Casimir bounds for a Heisenberg magnet in a field on an infinite decorated chain of three sites per cell

Site i has spin sᵢ and spin vector Sᵢ (ħ = 1). H is the sum of h over all shifts of the site numbers by multiples of 3. Enclose the ground-state energy per cell, e₀, for
  (a) h = S₁·S₃ + S₁·S₄ + S₂·S₃ + S₂·S₅ + S₃·S₄ − 4(S₁ᶻ + S₂ᶻ + S₃ᶻ), with all spins 1
  (b) h = S₁·S₃ + S₁·S₄ + 4S₂·S₃ + 2S₂·S₅ + 4S₃·S₄ − 5(S₁ᶻ + S₂ᶻ + S₃ᶻ), with all spins 1/2

Bounds are rounded outwards (lower ones down, upper ones up). Percentages come from the rounded numbers as printed.

(a) Giving each term its own lowest eigenvalue, e₀ ≥ −22. Larger blocks can do better, and the addition of angular momenta solves some of them. Translates of a term count as the same term.

Two groups of sites whose spins add up to p and q have, at total spin S, a scalar product of at least [S(S+1) − p(p+1) − q(q+1)]/2. When a block's field μ equals one of its allowed values of S, S(S+1)/2 − μS is least there. Allowing single bonds to take shares of the field, write h as the sum of the left sides in
  S₄·S₁ − (S₁ + S₄)ᶻ ≥ (2 − 2·2)/2 − 1 = −2
  S₄·S₃ − (S₃ + S₄)ᶻ ≥ −2
  S₁·S₃ − (S₁ + S₃)ᶻ ≥ −2
  S₅·S₂ − (S₂ + S₅)ᶻ ≥ −2
  S₂·S₃ − 2(S₂ + S₃)ᶻ ≥ (6 − 2·2)/2 − 4 = −3
The shared terms add up: −1·2 − 1 − 1 = −4 for S₁ᶻ; −1 − 1 − 1·2 = −4 for S₃ᶻ; −1·2 − 1·2 = −4 for S₂ᶻ. So e₀ ≥ −11. Allowing stars (a site with some of its neighbours) gains nothing.

Over all pairs of a group with total spin S, Σ Sᵢ·Sⱼ = [S(S+1) − Σ sᵢ(sᵢ+1)]/2. Allowing fully connected groups, write h as the sum of the left sides in
  S₅·(S₂ + S₆) − 2(S₂ + S₅ + S₆)ᶻ ≥ (6 − 2 − 6)/2 − 4 = −5
  S₁·S₃ + S₁·S₄ + S₃·S₄ − 2(S₁ + S₃ + S₄)ᶻ ≥ (6 − 3·2)/2 − 4 = −4
Here −1·4 = −4 for S₂ᶻ, S₁ᶻ; −1·2 − 1·2 = −4 for S₃ᶻ. So e₀ ≥ −9.

For an upper bound, take the state, repeated every six sites, with
  S₄ + S₆ + S₉ (spin 3) and S₇ coupled to spin 3 up, with scalar product −1 and ⟨S₄ᶻ⟩ = ⟨S₆ᶻ⟩ = ⟨S₉ᶻ⟩ = 11/12, ⟨S₇ᶻ⟩ = 1/4
  S₂ᶻ = S₅ᶻ = 1
In a group of sites at its largest spin p, Sᵢ acts as sᵢ/p times the group's spin, and an inner bond gives sᵢsⱼ. The moments follow from a rule: if spins p and q are coupled to total spin S with Sᶻ = S, the first has the mean z component [S(S+1) + p(p+1) − q(q+1)]/(2S + 2). A bond between separate factors of the state gives ⟨Sᵢᶻ⟩⟨Sⱼᶻ⟩. Two cells give e₀ ≤ [−1/3 + (1/4)·(11/12) + 11/12 + 1 + (11/12)·(11/12) + 1 − 1/3 + 11/12 + 1 − 1/3 − 4·5]/2 = −1087/144 ≤ −7.5486.

Hence −9 ≤ e₀ ≤ −7.5486, a gap of 19% of the trial energy's depth below the spectrum's mean (at 0).

(b) Term by term, e₀ ≥ −33/2.

If the spins of two groups of sites add up to p ≥ q, the scalar product of their spin vectors is at least −q(p + 1). Allowing single bonds to take shares of the field, write h as the sum of the left sides in
  S₄·S₁ − (S₁ + S₄)ᶻ ≥ (2 − 2·(3/4))/2 − 1 = −3/4
  2S₄·S₃ ≥ −2·(1/2)·(3/2) = −3/2
  2[S₄·S₃ − (S₃ + S₄)ᶻ] ≥ 2[(2 − 2·(3/4))/2 − 1] = −3/2
  S₁·S₃ − (S₁ + S₃)ᶻ ≥ −3/4
  (1/2)S₅·S₂ ≥ −(1/2)·(1/2)·(3/2) = −3/8
  (3/2)[S₅·S₂ − (S₂ + S₅)ᶻ] ≥ (3/2)[(2 − 2·(3/4))/2 − 1] = −9/8
  2S₂·S₃ ≥ −3/2
  2[S₂·S₃ − (S₂ + S₃)ᶻ] ≥ −3/2
Here −1·2 − 2 − 1 = −5 for S₁ᶻ; 2 + 2 = 4 for S₃·S₄, S₂·S₃; −2 − 1 − 2 = −5 for S₃ᶻ; 1/2 + 3/2 = 2 for S₂·S₅; −(3/2)·2 − 2 = −5 for S₂ᶻ. So e₀ ≥ −9.

Allowing stars, write h as the sum of the left sides in
  S₄·S₁ − (S₁ + S₄)ᶻ ≥ −3/4
  (12/5)[S₄·S₃ − (S₃ + S₄)ᶻ] ≥ (12/5)[(2 − 2·(3/4))/2 − 1] = −9/5
  (6/5)[S₅·S₂ − (S₂ + S₅)ᶻ] ≥ (6/5)[(2 − 2·(3/4))/2 − 1] = −9/10
  2[S₂·S₃ − (S₂ + S₃)ᶻ] ≥ −3/2
  (2/5)S₅·(S₂ + S₆ + S₈) ≥ −(2/5)·(1/2)·(5/2) = −1/2
  (1/5)S₃·(S₂ + S₄) ≥ −(1/5)·(1/2)·2 = −1/5
  (2/5)[S₃·(S₂ + S₄) − (3/2)(S₂ + S₃ + S₄)ᶻ] ≥ (2/5)[(15/4 − 3/4 − 2)/2 − 9/4] = −7/10
  S₃·(S₁ + S₂ + S₄) ≥ −(1/2)·(5/2) = −5/4
Here −1·2 − 12/5 − (2/5)·(3/2) = −5 for S₁ᶻ; 12/5 + 1/5 + 2/5 + 1 = 4 for S₃·S₄; −12/5 − 2 − (2/5)·(3/2) = −5 for S₃ᶻ; 6/5 + (2/5)·2 = 2 for S₂·S₅; −(6/5)·2 − 2 − (2/5)·(3/2) = −5 for S₂ᶻ; 2 + 2/5 + 1/5 + 2/5 + 1 = 4 for S₂·S₃. So e₀ ≥ −38/5 = −7.6.

Allowing fully connected groups, write h as the sum of the left sides in
  (9/10)[S₄·S₃ − (S₃ + S₄)ᶻ] ≥ (9/10)[(2 − 2·(3/4))/2 − 1] = −27/40
  (6/5)[S₅·S₂ − (S₂ + S₅)ᶻ] ≥ −9/10
  (3/2)[S₂·S₃ − (S₂ + S₃)ᶻ] ≥ −9/8
  (2/5)S₅·(S₂ + S₆ + S₈) ≥ −1/2
  (41/30)S₃·(S₂ + S₄) ≥ −(41/30)·(1/2)·2 = −41/30
  (11/15)[S₃·(S₂ + S₄) − (3/2)(S₂ + S₃ + S₄)ᶻ] ≥ (11/15)[(15/4 − 3/4 − 2)/2 − 9/4] = −77/60
  S₁·S₃ + S₁·S₄ + S₃·S₄ − (3/2)(S₁ + S₃ + S₄)ᶻ ≥ (15/4 − 3·(3/4))/2 − 9/4 = −3/2
Here 9/10 + 41/30 + 11/15 + 1 = 4 for S₃·S₄; −9/10 − (11/15)·(3/2) − 1·3 = −5 for S₁ᶻ; −9/10 − 3/2 − (11/15)·(3/2) − 1·(3/2) = −5 for S₃ᶻ; 6/5 + (2/5)·2 = 2 for S₂·S₅; −(6/5)·2 − 3/2 − (11/15)·(3/2) = −5 for S₂ᶻ; 3/2 + 2/5 + 41/30 + 11/15 = 4 for S₂·S₃. So e₀ ≥ −7.35.

For an upper bound, take the state, repeated every three sites, with
  S₂ + S₄ (spin 1) and S₃ coupled to spin 1/2 up, with scalar product −1 and ⟨S₂ᶻ⟩ = ⟨S₄ᶻ⟩ = 1/3, ⟨S₃ᶻ⟩ = −1/6
This gives ⟨h⟩ = (1/3)·(−1/6) + (1/3)·(1/3) + 4·(−1/2) + 2·(1/3)·(1/3) + 4·(−1/2) − 5·(1/2) = −56/9 ≤ −6.2222.

Hence −7.35 ≤ e₀ ≤ −6.2222, a gap of 18% of the trial energy's depth below the spectrum's mean (at 0). A ring of 12 sites gives −6.324 (uncertified).